Mean-field theory and entanglement in a compass model in a field on a square

Each site has a spin ½ with Pauli matrices X, Y, Z, and a string is a product of these. Is the lowest energy of a product of single-site states also a lower bound on the lowest eigenvalue E₀?
  (a) H = −3Z₁Z₂ − 3X₁X₄ − 3X₂X₃ − 3Z₃Z₄ − Y₁ − Y₂ − Y₃ − Y₄
  (b) H = −2Z₁Z₂ − 2X₁X₄ − 2X₂X₃ − 2Z₃Z₄ − X₁ − X₂ − X₃ − X₄ − Z₁ − Z₂ − Z₃ − Z₄

Bounds are rounded outwards (lower ones down, upper ones up). Percentages come from the rounded numbers as printed.

(a) Such a product, with Bloch vectors (xᵢ, yᵢ, zᵢ), has the energy E = −3z₁z₂ − 3x₁x₄ − 3x₂x₃ − 3z₃z₄ − y₁ − y₂ − y₃ − y₄. Each vector has length at most 1, so with one Lagrange multiplier for each site,
  L = 3(x₁² + y₁² + z₁²) + 3(x₂² + y₂² + z₂²) + 3(x₃² + y₃² + z₃²) + 3(x₄² + y₄² + z₄²) ≤ 12,
and completing the squares gives
  2E + L + 4/3 = 3(x₁ − x₄)² + 3(x₂ − x₃)² + 3(z₁ − z₂)² + 3(z₃ − z₄)² + (1/3)(3y₁ − 1)² + (1/3)(3y₂ − 1)² + (1/3)(3y₃ − 1)² + (1/3)(3y₄ − 1)².
So every product of single-site states, and every mixture of them, has E ≥ −(12 + 4/3)/2 = −20/3 ≥ −6.6667.

Now allow entanglement, and start from the state with Y₁ = Y₂ = Y₃ = Y₄ = 1. With c = cos θ and s = sin θ, U = exp(iθG/2) has U†PU = cP + i·sPG if P anticommutes with G. Apply U in turn for
  G = Z₂X₃, c₁ = 3/5, s₁ = 4/5
  G = X₁Z₄, c₂ = 3/5, s₂ = 4/5
  G = Z₃X₄, c₃ = 15/17, s₃ = −8/17
  G = X₁Z₂, c₄ = 21/29, s₄ = −20/29
Only products of the fixed strings have nonzero means in the starting state, so ⟨Z₁Z₂⟩ = −c₂s₄ = 12/29, ⟨X₁X₄⟩ = s₂ = 4/5, ⟨X₂X₃⟩ = s₁c₃c₄ + s₂s₃s₄ = 380/493, ⟨Z₃Z₄⟩ = −c₂s₃ = 24/85, ⟨Y₁⟩ = c₂c₄ = 63/145, ⟨Y₂⟩ = c₁c₄ = 63/145, ⟨Y₃⟩ = c₁c₃ = 9/17, ⟨Y₄⟩ = c₂c₃ = 9/17. This gives ⟨H⟩ = −3·(12/29) − 3·(4/5) − 3·(380/493) − 3·(24/85) − 63/145 − 63/145 − 9/17 − 9/17 ≤ −8.7286. That is 31% deeper than the bound on products. So mean-field theory gives no lower bound, and every ground state is entangled.

On any set of mutually anticommuting strings P, Σ⟨P⟩² ≤ 1, because the operator Σ⟨P⟩P has the mean Σ⟨P⟩² and squares to that same number. These inequalities can be added with weights. The weighted sets
  1 × {Z₁Z₂, X₂X₃, Y₂}
  1 × {Z₁Z₂, X₁X₄, Y₁}
  1 × {X₂X₃, Z₃Z₄, Y₃}
  1 × {X₁X₄, Z₃Z₄, Y₄}
add up to 2⟨Z₁Z₂⟩² + 2⟨X₁X₄⟩² + 2⟨X₂X₃⟩² + 2⟨Z₃Z₄⟩² + ⟨Y₁⟩² + ⟨Y₂⟩² + ⟨Y₃⟩² + ⟨Y₄⟩² ≤ 4. By Cauchy–Schwarz, with each squared coupling divided by its coefficient in that sum,
  ⟨H⟩² ≤ 4·(9/2 + 9/2 + 9/2 + 9/2 + 1 + 1 + 1 + 1) = 88,
so all states have ⟨H⟩ ≥ −2√22 ≥ −9.3809.

Hence −9.3809 ≤ E₀ ≤ −8.7286, a gap of 7.5% of the trial energy's depth below the spectrum's mean (at 0). Numerically (uncertified) E₀ ≈ −9.3808, so the upper bound has all of the slack, but for rounding.

(b) Here E = −2z₁z₂ − 2x₁x₄ − 2x₂x₃ − 2z₃z₄ − x₁ − x₂ − x₃ − x₄ − z₁ − z₂ − z₃ − z₄. With
  L = (7/2)(x₁² + z₁²) + (7/2)(x₂² + z₂²) + (7/2)(x₃² + z₃²) + (7/2)(x₄² + z₄²) ≤ 14,
we have
  2E + L + 16/3 = (1/14)(7x₁ − 4x₄ − 2)² + (11/42)(3x₄ − 2)² + (1/14)(7x₂ − 4x₃ − 2)² + (11/42)(3x₃ − 2)² + (1/14)(7z₁ − 4z₂ − 2)² + (11/42)(3z₂ − 2)² + (1/14)(7z₃ − 4z₄ − 2)² + (11/42)(3z₄ − 2)².
So every product of single-site states has E ≥ −(14 + 16/3)/2 = −29/3 ≥ −9.6667.

Now allow entanglement, and take these blocks side by side (unnormalized, with Z = 1 on ↑):
  4|↑↑⟩ + |↑↓⟩ + |↓↑⟩ + |↓↓⟩ on sites 1 and 4, with ⟨X₁⟩ = ⟨X₄⟩ = ⟨X₁X₄⟩ = 10/19, ⟨Z₁⟩ = ⟨Z₄⟩ = 15/19
  4|↑↑⟩ + |↑↓⟩ + |↓↑⟩ + |↓↓⟩ on sites 2 and 3, with ⟨X₂⟩ = ⟨X₃⟩ = ⟨X₂X₃⟩ = 10/19, ⟨Z₂⟩ = ⟨Z₃⟩ = 15/19
A term's mean is the product of its parts' means in the blocks. This gives ⟨H⟩ = −2·(15/19)·(15/19) − 2·(10/19) − 2·(10/19) − 2·(15/19)·(15/19) − 10/19 − 10/19 − 10/19 − 10/19 − 15/19 − 15/19 − 15/19 − 15/19 = −3560/361 ≤ −9.8614. That is 2.0% deeper than the bound on products, so the ground state is entangled.

The weighted sets
  1 × {X₁, Z₁}
  1 × {X₂, Z₂}
  2 × {Z₁Z₂, X₂X₃}
  1 × {X₃, Z₃}
  1 × {X₄, Z₄}
  2 × {X₁X₄, Z₃Z₄}
add up to 2⟨Z₁Z₂⟩² + 2⟨X₁X₄⟩² + 2⟨X₂X₃⟩² + 2⟨Z₃Z₄⟩² + ⟨X₁⟩² + ⟨X₂⟩² + ⟨X₃⟩² + ⟨X₄⟩² + ⟨Z₁⟩² + ⟨Z₂⟩² + ⟨Z₃⟩² + ⟨Z₄⟩² ≤ 8. By Cauchy–Schwarz,
  ⟨H⟩² ≤ 8·(4/2 + 4/2 + 4/2 + 4/2 + 1 + 1 + 1 + 1 + 1 + 1 + 1 + 1) = 128,
so all states have ⟨H⟩ ≥ −8√2 ≥ −11.3138.

Hence −11.3138 ≤ E₀ ≤ −9.8614, a gap of 15% of the trial energy's depth below the spectrum's mean (at 0). Numerically E₀ ≈ −10.0924, so the lower bound has 84% of the slack.